Delsarte–Yudin bounds for 10 particles on a circle with the flat-topped repulsion exp(−(r/0.6)³)

N = 10 classical particles lie on the unit circle in ℝ², and r is the chord between two. The energy E sums exp(−(r/0.6)³) over all 45 pairs, and E₀ is its minimum. Particles may coincide.

Bounds are rounded outwards (lower ones down, upper ones up). Gaps and the slack on the trial come from the printed bounds, and shares of the slack are rounded so that they add up.

Write exp(−(r/0.6)³) as f(t), with t = x·y = 1 − r²/2. For a pair at the angle θ put P_k(t) = cos kθ. By the addition theorem, each structure factor S_k = 1 + (1/5) Σ_pairs P_k(t) is a sum of squares. For h = Σ c_k P_k,
E = 50 c₀ − 5 h(1) + Σ_pairs (f − h) + 5 Σ_(k≥1) c_k S_k,
so E₀ ≥ 50 c₀ − 5 h(1) if h ≤ f and c₁, c₂, … ≥ 0. Numerically f = 0.174 + 0.323 P₁ + 0.259 P₂ + 0.176 P₃ + 0.0947 P₄ + 0.0334 P₅ − 0.00253 P₆ − 0.0165 P₇ − 0.0169 P₈ + … The negative P₆ term rules out h = f.

Linear programs find h, and interval arithmetic proves h ≤ f. The dual optimum (uncertified) gives a particle w partners at each contact point t, and its first negative S_k shows the least degree worth trying next. Up to degree 1 nothing beats h = 0 noticeably.
degree | t (w) with w ≥ 0.01 | f(t) | lower bound | next S_k ≤ −0.002 (k ≤ 30) | seconds
2 | −1 (3.2), 0.375 (5.8) | <10⁻¹², 0.002 | 0.04 | S₃ = −7.5 | 0.06
3 | −0.73 (4.8), 0.587 (4.2) | <10⁻¹², 0.031 | 0.65 | S₄ = −7.1 | 0.08
4 | −1 (1.9), −0.36 (3.8), 0.694 (3.3) | <10⁻¹², 1×10⁻⁹, 0.109 | 1.79 | S₅ = −6.7 | 0.1
5 | −0.882 (3.1), −0.112 (3), 0.713 (2.7), 1 (0.17) | <10⁻¹², 2×10⁻⁷, 0.134, 1 | 2.633 | S₆ = −4.4 | 0.06
7 | −1 (1.1), −0.757 (2.4), −0.084 (2.6), 0.67 (2.6), 1 (0.34) | <10⁻¹², <10⁻¹², 4×10⁻⁷, 0.084, 1 | 2.782 | S₉ = −3.0 | 0.09
9 | −0.972 (1.5), −0.712 (2), −0.073 (2.5), 0.671 (2.6), 1 (0.33) | <10⁻¹², <10⁻¹², 5×10⁻⁷, 0.084, 1 | 2.787 | S₁₀ = −2.7 | 0.07
12 | −1 (0.83), …, −0.124 (2), 0.124 (0.58), 0.677 (2.6), 1 (0.33) | <10⁻¹², …, 2×10⁻⁷, 2×10⁻⁵, 0.09, 1 | 2.802 | S₁₃ = −2.5 | 0.09
30 | −0.978 (1.2), …, −0.105 (2.2), 0.309 (0.23), 0.669 (2.6), 1 (0.35) | <10⁻¹², …, 2×10⁻⁷, 0.001, 0.083, 1 | 2.808 | – | 0.2

The best of 300 descents puts the particles on 9 sites, to within r = 0.02: 1 site holding 2 and 8 sites holding 1. Between sites t runs from −0.985 to 0.788. Its S_k start 0.032, 0.043, 0.066, 0.11, 0.18, 0.31, 0.56, 1.2. Its verified energy gives 2.808 ≤ E₀ ≤ 3.334. Relative to the upper bound, the gap is 99% at degree 2, 81% at 3, 46% at 4, 21% at 5, 17% at 7, 16% at 9, 16% at 12 and 16% at 30.

A short certificate is exactly
h = 0.1549 + 0.294 P₁ + 0.241 P₂ + 0.168 P₃ + 0.094 P₄ + 0.039 P₅ + 0.009 P₆,
with h ≤ f proved on 21 subintervals. It has h(1) = 0.9999 against f(1) = 1, so E₀ ≥ 2.745. Its slack on the trial is 0.589. From unrounded values, the S_k supply 43.3% of that, including S₁ (7.9%), S₂ (8.8%), S₃ (9.4%), S₄ (8.7%), S₅ (6.1%) and S₆ (2.4%). The table shares out the rest, assigning the trial's pairs to the nearest local minimum of f − h.
t | P₁, P₂, P₃, P₄, P₅, P₆ | f | h | pairs | share of slack
−1 | −1, 1, −1, 1, −1, 1 | <10⁻¹² | −0.0021 | 11 | 3.7%
−0.731 | −0.731, 0.069, 0.631, −0.991, 0.818, −0.205 | <10⁻¹² | −0.0006 | 11 | 3.6%
−0.082 | −0.082, −0.987, 0.244, 0.947, −0.399, −0.881 | 4×10⁻⁷ | −0.0005 | 11 | 13.6%
0.67 | 0.67, −0.102, −0.807, −0.979, −0.505, 0.302 | 0.0835 | 0.0827 | 11 | 35.8%
1 | 1, 1, 1, 1, 1, 1 | 1.0000 | 0.9999 | 1 | under 0.1%

The same h gives E₀ ≥ 0.07745N² − 0.49995N for every N.
N | lower | trial's sites × occupancy | upper
8 | 0.9572 | 8×1 | 1.0039
9 | 1.773 | 9×1 | 2.046
10 | 2.745 | 1×2 + 8×1 | 3.334
11 | 3.872 | 3×2 + 5×1 | 4.587
12 | 5.153 | 4×2 + 4×1 | 5.859

Must particles come close? If all pairs have r ≥ r₀, h ≤ f is only needed there, and degree 30 gives E ≥ 2.979 for r₀ = 0.2, E ≥ 3.081 for r₀ = 0.3 and E ≥ 3.167 for r₀ = 0.4. The upper bound isn't exceeded, so this decides nothing.